The dipole moment μ_z of diaminomaleonitrile from energy bounds alone

Diaminomaleonitrile, C₄H₄N₄, has the SMILES N#C/C(N)=C(/N)C#N, whose order numbers its heavy atoms. It is held planar, with these (y, z) in Å and their images under y → −y: N1 (−2.05, −2.34), C2 (−1.41, −1.37), C3 (−0.69, −0.14), N4 (−1.47, 1.00), H on N4 (−1.07, 1.93), H on N4 (−2.47, 0.93). Ĥ is the Coulomb Hamiltonian of 10 π electrons (46 more are frozen) in 8 orbitals: π₁² π₂² π₃² π₄² π₅² of Hartree–Fock (RHF) in cc-pVDZ, and the 3 virtual π combinations closest to the STO-3G space. Its rounded integrals define a finite-basis problem, not the continuum one. Energies are in mEh, with totals counted from E(RHF) = −371.569 Eh. The Fock levels are π₁ −604 (24% each on C3 and C5), π₂ −521 (20% each on N4 and N6), π₃ −477 (20% each on N1 and N8), π₄ −464 (23% each on N4 and N6), π₅ −304 (22% each on C3 and C5), π₆ 152 (23% each on C3 and C5), π₇ 339 (27% each on C2 and C7) and π₈ 437 (20% each on C3 and C5). Percentages are uncertified weights of orbitals on atoms and, below, of vectors in excitations i → a of the RHF determinant (only the largest are listed).

ψ is the lowest of 600 ¹A₁ states (in C₂v), and A is the dipole moment μ_z, Σqz over all charges q, about the centre of nuclear charge (in D). Operators are projected on these states. Enclose ⟨A⟩ in ψ from the concavity of the lowest energy of Ĥ + λA, using a sharp floor under the second level and these trial states, found anew at each λ in fixed orbitals: configuration interaction truncated by excitation rank. Bounds are rounded outwards. Widths are taken from the printed bounds; other table entries, intermediate steps and diagnostics use unrounded values.

As exceptions, the worked example's bounds on ⟨A⟩, its δ, each λ* and ratios quoted in the text come from the printed numbers. The Ritz bound U is rounded up, and Temple's L down.

Shell by shell, RHF gives 13.379 (frozen electrons) − 2×2.266 (π₁) − 2×0.592 (π₂) + 2×2.548 (π₃) + 2×0.029 (π₄) − 2×2.453 (π₅) ≈ 7.91. A's spectrum lies between A₋ = −16.7 and A₊ = 59.6. With ψ as a trial state, the lowest ¹A₁ level of Ĥ + λ(A − 7.9) obeys E₀(λ) ≤ E₀(0) + λ(⟨A⟩ − 7.9). So ⟨A⟩ is enclosed by a Ritz bound U ≥ E₀(0) and Temple's L = E − σ²/(β − E) ≤ E₀(±λ), where E and σ are a trial state's mean energy and spread. β is the second level (at λ = 0, 22% π₄ → π₆) rounded down, and is proved by an untimed Cholesky factorization after lifting the lowest state. λ is in mEh per D.

CISDT (236 functions) has U = −74.3. At λ = 20, L = −103.84 − 80.761²/(212 + 103.84) ≈ −124.5, so ⟨A⟩ ≥ 7.9 + (−124.5 + 74.3)/20 ≈ 5.3. At λ = −20, L = −101.87 − 69.736²/(178 + 101.87) ≈ −119.3, so ⟨A⟩ ≤ 7.9 + (−74.3 + 119.3)/20 ≈ 10.2.
λ | E | σ | β | L | ⟨A⟩
−100 | −1625.5 | 206 | −1536 | −2097.9 | ≤ 28.2
−50 | −391.2 | 93.7 | −263 | −459.7 | ≤ 15.7
−20 | −101.9 | 69.7 | 178 | −119.3 | ≤ 10.2
−10 | −79.1 | 76.7 | 253 | −96.9 | ≤ 10.2
−5 | −74.8 | 79.4 | 266 | −93.4 | ≤ 11.8
0 | −74.3 | 81.3 | 268 | −93.7 | –
5 | −77.2 | 82.4 | 262 | −97.3 | ≥ 3.3
10 | −83.2 | 82.6 | 250 | −103.8 | ≥ 4.9
20 | −103.8 | 80.8 | 212 | −124.5 | ≥ 5.3
50 | −234.3 | 61.7 | 6 | −250.2 | ≥ 4.3
100 | −781.1 | 66.8 | −592 | −804.8 | ≥ 0.5

Summed over excited states, the uncertified curvature −E₀″(0) is χ = 2×4.03²/416 (47% π₄ → π₆) + 2×2.50²/481 (57% π₅ → π₇) + 2×1.32²/524 (8.0% π₄² → π₆²) + 2×1.53²/625 (60% π₃ → π₇) + … ≈ 0.132. If the uncertainty δ = U − L(0) = 19.4 and χ stayed constant, ±λ would give a width of 2δ/λ + χλ, which is least, 4.5, at λ* = √(38.8/0.132) ≈ 17. Of the actual 4.9, rounding aside, about 59% comes from curvature, 33% from the errors of L and the rest from the error of U.

For each trial space, trying round λ in a range set by λ*, the excitation gap and A's spread, and with the width in units of 0.300, the distance from RHF's 7.910 to the uncertified true 7.610:
trial | dimension | ms each | δ | λ* | best λ tried | lower | upper | width
RHF | 1 | <0.1 | 250 | 62 | ±20 | −12 | 32 | 150
CISD | 72 | 0.7 | 21 | 18 | 20, −10 | 4.8 | 10.7 | 20
CISDT | 236 | 4 | 19 | 17 | ±20 | 5.3 | 10.2 | 16
CISDTQ | 461 | 17 | 0.50 | 2.8 | ±2 | 7.22 | 7.99 | 2.6
CISDTQ5 | 572 | 29 | 0.39 | 2.4 | ±2 | 7.27 | 7.94 | 2.2

From CISDT to CISDTQ5, δ shrinks 49-fold and the width 7.3-fold. Every interval contains the RHF value, 7.9102, so the direction of the correlation shift is not decided. ⟨A⟩ is positive, as CISD is the first to prove. Of the uncertified shift, −0.300, changes of occupation (chiefly π₃ −0.041, π₅ −0.072, π₆ +0.099, π₇ +0.053 and π₈ +0.041) supply 0.637. The other −0.937 is off-diagonal, A_pq times the density matrix, with its largest terms from π₂–π₄ (2×6.50×(−0.0265) ≈ −0.34), π₃–π₅ (2×4.49×(−0.0247) ≈ −0.22) and π₁–π₃ (2×4.64×(−0.0152) ≈ −0.14).

Varying C3–C5 (moving its two sides rigidly), with new orbitals, CISDTQ5 gives:
C3–C5 | RHF value | β − U | δ | λ | lower | upper
1.20 Å | 7.6 | 399 | 0.26 | ±2 | 7.09 | 7.60
1.38 Å | 7.91 | 346 | 0.39 | ±2 | 7.27 | 7.94
1.50 Å | 8.1 | 318 | 0.50 | ±2 | 7.36 | 8.15
1.70 Å | 8.36 | 283 | 0.72 | ±2 | 7.4 | 8.5